From DQ towards DQG, one inequality at a time: H₂NBH, (5e, 5o)

The model geometry is planar Cs, with these bond lengths in Å: B–N 1.38; B–H1 1.20; N–H2 1.01; N–H3 1.01. Angles: H2–N–B 123°, H3–N–B 123°, H1–B–N 124°. Dihedral: H2–N–B–H1 0°. H is the Coulomb Hamiltonian of 5 electrons in the 5 natural orbitals of a ²A′ CASSCF/cc-pVDZ solution, with 5 inner orbitals (5 a′) kept full. This finite model is defined by its integrals in double precision, and its lower bounds say nothing about the continuum.

Orbitals (Cs labels; main atomic weights):
1 (a′): σ(B–H1); H1 1s 50%, B 2p 27%
2 (a″): π(B–N); N 2p 80%, B 2p 19%
3 (a′): on B; B 2p 69%, B 2s 25%
4 (a″): π*(B–N); B 2p 64%, N 2p 18%, non-valence 18%
5 (a′): σ*(B–H1); H1 1s 47%, B 2p 29%

The determinant Φ with occupations |22100⟩ and unpaired spins up lies at −80.8574 hartree. E is H's lowest doublet eigenvalue, in millihartree (mEh) from there, and −E will be called the correlation energy. Starting from the DQ lower bound, how much does each short violated inequality of type G buy?

Energy bounds are rounded outwards (lower ones down, upper ones up). The gaps and percentages that follow come from the printed numbers.

⟨H⟩ is linear in the one- and two-electron density matrices (the moments), so its minimum under conditions that every state obeys is a lower bound, here certified in interval arithmetic. The minimizing moments are called the optimum. With annihilators a, occupations n = a†a and their total N, ⟨B†B⟩ ≥ 0 for any linear combination B of monomials aa (D), a†a† (Q) or a†a (G). With S_z = S = 1/2, the sum rules are ⟨X(N↑ − 3)⟩ = ⟨X(N↓ − 2)⟩ = ⟨XS₊⟩ = 0 for X = 1 or a†a.

Full CI (39 ²A′ functions) gives a state Ψ with the leading weights |22100⟩ 0.977, |20120⟩ 0.013, |02102⟩ 0.0068, |21110⟩ 0.00085, |02201⟩ 0.00073, |12002⟩ 0.00054 and occupations 1.984, 1.972, 1.000, 0.028, 0.016. Ψ proves E ≤ −29.590 and is numerically exact, so a lower bound's gap to that is its own slack. DQ gives E ≥ −38.03, a gap of 29% of the correlation energy, and DQG gives E ≥ −30.178 (2.0%, in 0.1 s). Each step below finds a few monomials that expose a violation in the last optimum, imposes the condition on all their combinations (a small block of its matrix), and minimizes again. Progress is given as a share of the way from DQ to DQG. Moments are uncertified, and those of the DQ optimum include the occupations 1.977, 1.976, 1.001, 0.024, 0.022.

Step 1. The optimum violates G on orbitals 1 [σ(B–H1)], 2 [π(B–N)], 4 [π*(B–N)] and 5 [σ*(B–H1)]. Take B₁ = a†₅↓a₁↓, B₂ = a†₂↓a₄↓ and B₃ = a†₁↑a₅↑.
rounded mean of | Ψ | DQ
B₁†B₁ = n₁↓(1−n₅↓) = n₁↓ − n₁↓n₅↓ | 0.991 | 0.988
B₂†B₂ = (1−n₂↓)n₄↓ = n₄↓ − n₂↓n₄↓ | 0.014 | 0.011
B₃†B₃ = (1−n₁↑)n₅↑ = n₅↑ − n₁↑n₅↑ | 0.008 | 0.011
B₁†B₂ = a†₁↓a₅↓a†₂↓a₄↓ = −a†₁↓a†₂↓a₅↓a₄↓ | −0.001 | 0.096
B₁†B₃ = a†₁↓a₅↓a†₁↑a₅↑ = a†₁↑a†₁↓a₅↓a₅↑ | −0.083 | −0.119
B₂†B₃ = a†₄↓a₂↓a†₁↑a₅↑ = −a†₁↑a†₄↓a₅↑a₂↓ | 0.000 | 0.001
For B = B₁ − 3B₂ + 4B₃, the last column gives ⟨B†B⟩ = 0.988 + 9×0.011 + 16×0.011 − 6×0.096 − 8×0.119 − 24×0.001 = −0.289, against 0.587 in Ψ. Then E ≥ −37.17, up by 0.86, and 11% of the way.

Step 2. The optimum violates G on orbital 4 [π*(B–N)]. For B = a†₄↑a₄↓, B†B = (1−n₄↑)n₄↓ = n₄↓ − n₄↑n₄↓ has the rounded mean 0.000 in Ψ, but −0.006 in that optimum. Then E ≥ −35.50, up by 1.67, and 32% of the way.

Step 3. The optimum violates G on orbitals 1 [σ(B–H1)], 2 [π(B–N)], 4 [π*(B–N)] and 5 [σ*(B–H1)]. Take B₁ = a†₅↑a₁↑, B₂ = a†₂↓a₄↓ and B₃ = a†₁↓a₅↓.
rounded mean of | Ψ | after step 2
B₁†B₁ = n₁↑(1−n₅↑) = n₁↑ − n₁↑n₅↑ | 0.992 | 0.989
B₂†B₂ = (1−n₂↓)n₄↓ = n₄↓ − n₂↓n₄↓ | 0.014 | 0.015
B₃†B₃ = (1−n₁↓)n₅↓ = n₅↓ − n₁↓n₅↓ | 0.008 | 0.007
B₁†B₂ = a†₁↑a₅↑a†₂↓a₄↓ = −a†₁↑a†₂↓a₅↑a₄↓ | 0.006 | 0.057
B₁†B₃ = a†₁↑a₅↑a†₁↓a₅↓ = a†₁↑a†₁↓a₅↓a₅↑ | −0.083 | −0.102
B₂†B₃ = a†₄↓a₂↓a†₁↓a₅↓ = −a†₁↓a†₄↓a₅↓a₂↓ | −0.001 | 0.007
For B = B₁ − 3B₂ + 5B₃, the last column gives ⟨B†B⟩ = 0.989 + 9×0.015 + 25×0.007 − 6×0.057 − 10×0.102 − 30×0.007 = −0.273, against 0.482 in Ψ. Then E ≥ −34.74, up by 0.76, and 42% of the way.

Step 4. The optimum violates G on orbital 5 [σ*(B–H1)]. For B = a†₅↑a₅↓, B†B = (1−n₅↑)n₅↓ = n₅↓ − n₅↑n₅↓ has the rounded mean 0.000 in Ψ, but −0.003 in that optimum. Then E ≥ −33.79, up by 0.95, and 54% of the way.

Step 5. The optimum violates G on orbitals 1 [σ(B–H1)], 2 [π(B–N)], 4 [π*(B–N)] and 5 [σ*(B–H1)]. Take B₁ = a†₅↑a₁↑, B₂ = a†₄↓a₂↓ and B₃ = a†₂↑a₄↑.
rounded mean of | Ψ | after step 4
B₁†B₁ = n₁↑(1−n₅↑) = n₁↑ − n₁↑n₅↑ | 0.992 | 0.991
B₂†B₂ = n₂↓(1−n₄↓) = n₂↓ − n₂↓n₄↓ | 0.986 | 0.984
B₃†B₃ = (1−n₂↑)n₄↑ = n₄↑ − n₂↑n₄↑ | 0.014 | 0.012
B₁†B₂ = a†₁↑a₅↑a†₄↓a₂↓ = −a†₁↑a†₄↓a₅↑a₂↓ | 0.000 | −0.002
B₁†B₃ = a†₁↑a₅↑a†₂↑a₄↑ = −a†₁↑a†₂↑a₅↑a₄↑ | −0.001 | 0.090
B₂†B₃ = a†₂↓a₄↓a†₂↑a₄↑ = a†₂↑a†₂↓a₄↓a₄↑ | −0.115 | −0.116
For B = B₁ − B₂ − 7B₃, the last column gives ⟨B†B⟩ = 0.991 + 0.984 + 49×0.012 + 2×0.002 − 14×0.090 − 14×0.116 = −0.317, against 1.068 in Ψ. Then E ≥ −33.62, up by 0.17, and 56% of the way.

Step 6. The optimum violates G on orbitals 1 [σ(B–H1)], 2 [π(B–N)], 4 [π*(B–N)] and 5 [σ*(B–H1)]. Take B₁ = a†₄↓a₂↓, B₂ = a†₂↑a₄↑ and B₃ = a†₁↑a₅↑.
rounded mean of | Ψ | after step 5
B₁†B₁ = n₂↓(1−n₄↓) = n₂↓ − n₂↓n₄↓ | 0.986 | 0.984
B₂†B₂ = (1−n₂↑)n₄↑ = n₄↑ − n₂↑n₄↑ | 0.014 | 0.014
B₃†B₃ = (1−n₁↑)n₅↑ = n₅↑ − n₁↑n₅↑ | 0.008 | 0.009
B₁†B₂ = a†₂↓a₄↓a†₂↑a₄↑ = a†₂↑a†₂↓a₄↓a₄↑ | −0.115 | −0.116
B₁†B₃ = a†₂↓a₄↓a†₁↑a₅↑ = −a†₁↑a†₂↓a₅↑a₄↓ | 0.006 | 0.068
B₂†B₃ = a†₄↑a₂↑a†₁↑a₅↑ = −a†₁↑a†₄↑a₅↑a₂↑ | −0.001 | 0.009
For B = B₁ + 4B₂ − 4B₃, the last column gives ⟨B†B⟩ = 0.984 + 16×0.014 + 16×0.009 − 8×0.116 − 8×0.068 − 32×0.009 = −0.408, against 0.402 in Ψ. Then E ≥ −33.58, up by 0.04, and 57% of the way.

Step 7. The optimum violates G on orbitals 1 [σ(B–H1)], 2 [π(B–N)], 4 [π*(B–N)] and 5 [σ*(B–H1)]. Take B₁ = a†₅↓a₁↓, B₂ = a†₄↓a₂↓ and B₃ = a†₂↑a₄↑.
rounded mean of | Ψ | after step 6
B₁†B₁ = n₁↓(1−n₅↓) = n₁↓ − n₁↓n₅↓ | 0.991 | 0.989
B₂†B₂ = n₂↓(1−n₄↓) = n₂↓ − n₂↓n₄↓ | 0.986 | 0.984
B₃†B₃ = (1−n₂↑)n₄↑ = n₄↑ − n₂↑n₄↑ | 0.014 | 0.014
B₁†B₂ = a†₁↓a₅↓a†₄↓a₂↓ = −a†₁↓a†₄↓a₅↓a₂↓ | −0.001 | −0.003
B₁†B₃ = a†₁↓a₅↓a†₂↑a₄↑ = −a†₁↓a†₂↑a₅↓a₄↑ | 0.006 | 0.070
B₂†B₃ = a†₂↓a₄↓a†₂↑a₄↑ = a†₂↑a†₂↓a₄↓a₄↑ | −0.115 | −0.116
For B = B₁ − B₂ − 9B₃, the last column gives ⟨B†B⟩ = 0.989 + 0.984 + 81×0.014 + 2×0.003 − 18×0.070 − 18×0.116 = −0.235, against 0.935 in Ψ. Then E ≥ −33.32, up by 0.26, and 60% of the way.

Step 8. The optimum violates G on orbitals 4 [π*(B–N)] and 5 [σ*(B–H1)]. Take B₁ = a†₄↑a₄↓ and B₂ = a†₅↑a₅↓.
rounded mean of | Ψ | after step 7
B₁†B₁ = (1−n₄↑)n₄↓ = n₄↓ − n₄↑n₄↓ | 0.0002 | 0.0000
B₂†B₂ = (1−n₅↑)n₅↓ = n₅↓ − n₅↑n₅↓ | 0.0001 | 0.0000
B₁†B₂ = a†₄↓a₄↑a†₅↑a₅↓ = a†₄↓a†₅↑a₅↓a₄↑ | −0.0001 | −0.0024
In the last column B₁ has a mean square of about zero, which by Cauchy–Schwarz leaves no room for such a cross term. For B = B₁ + B₂, ⟨B†B⟩ = 0.0000 + 0.0000 − 2×0.0024 = −0.0048, against 0.0001 in Ψ. Then E ≥ −33.25, up by 0.07, and 61% of the way.

Step 9. The optimum violates G on orbitals 2 [π(B–N)], 3 [on B] and 4 [π*(B–N)]. Take B₁ = a†₄↑a₂↓, B₂ = a†₂↑a₄↓ and B₃ = a†₃↑a₃↓.
rounded mean of | Ψ | after step 8
B₁†B₁ = n₂↓(1−n₄↑) = n₂↓ − n₂↓n₄↑ | 0.9854 | 0.9838
B₂†B₂ = (1−n₂↑)n₄↓ = n₄↓ − n₂↑n₄↓ | 0.0135 | 0.0134
B₃†B₃ = (1−n₃↑)n₃↓ = n₃↓ − n₃↑n₃↓ | 0.0006 | 0.0017
B₁†B₂ = a†₂↓a₄↑a†₂↑a₄↓ = −a†₂↑a†₂↓a₄↓a₄↑ | 0.1150 | 0.1159
B₁†B₃ = a†₂↓a₄↑a†₃↑a₃↓ = −a†₂↓a†₃↑a₄↑a₃↓ | −0.0237 | −0.0551
B₂†B₃ = a†₄↓a₂↑a†₃↑a₃↓ = −a†₃↑a†₄↓a₃↓a₂↑ | −0.0028 | −0.0027
For B = B₁ − 4B₂ + 5B₃, the last column gives ⟨B†B⟩ = 0.9838 + 16×0.0134 + 25×0.0017 − 8×0.1159 − 10×0.0551 + 40×0.0027 = −0.1295, against 0.1714 in Ψ. Then E ≥ −33.12, up by 0.13, and 63% of the way.

Step 10. The optimum violates G on orbital 1 [σ(B–H1)]. For B = a†₁↑a₁↓, B†B = (1−n₁↑)n₁↓ = n₁↓ − n₁↑n₁↓ has the mean 0.0001 in Ψ, but −0.0017 in that optimum. Then E ≥ −32.91, up by 0.21, and 65% of the way.

Some later steps, taken in the same way:
step | type | the block's lowest eigenvalue | E ≥ | of the way | gap over −E
15 | G | −0.0026 | −32.49 | 71% | 9.8%
20 | G | −0.0016 | −32.06 | 76% | 8.3%
30 | G | −0.0017 | −31.88 | 78% | 7.7%
40 | G | −0.0012 | −31.65 | 81% | 7.0%

At step 10, withdrawing the block of step 1, 2, 3, 4, 5, 6, 7, 8, 9 or 10 would cost 0.11, under 0.01, 0.02, under 0.01, 0.10, 0.03, 0.31, 0.14, 0.11 or 0.21 mEh. After step 40, the whole matrix still has an eigenvalue of −0.017 in G.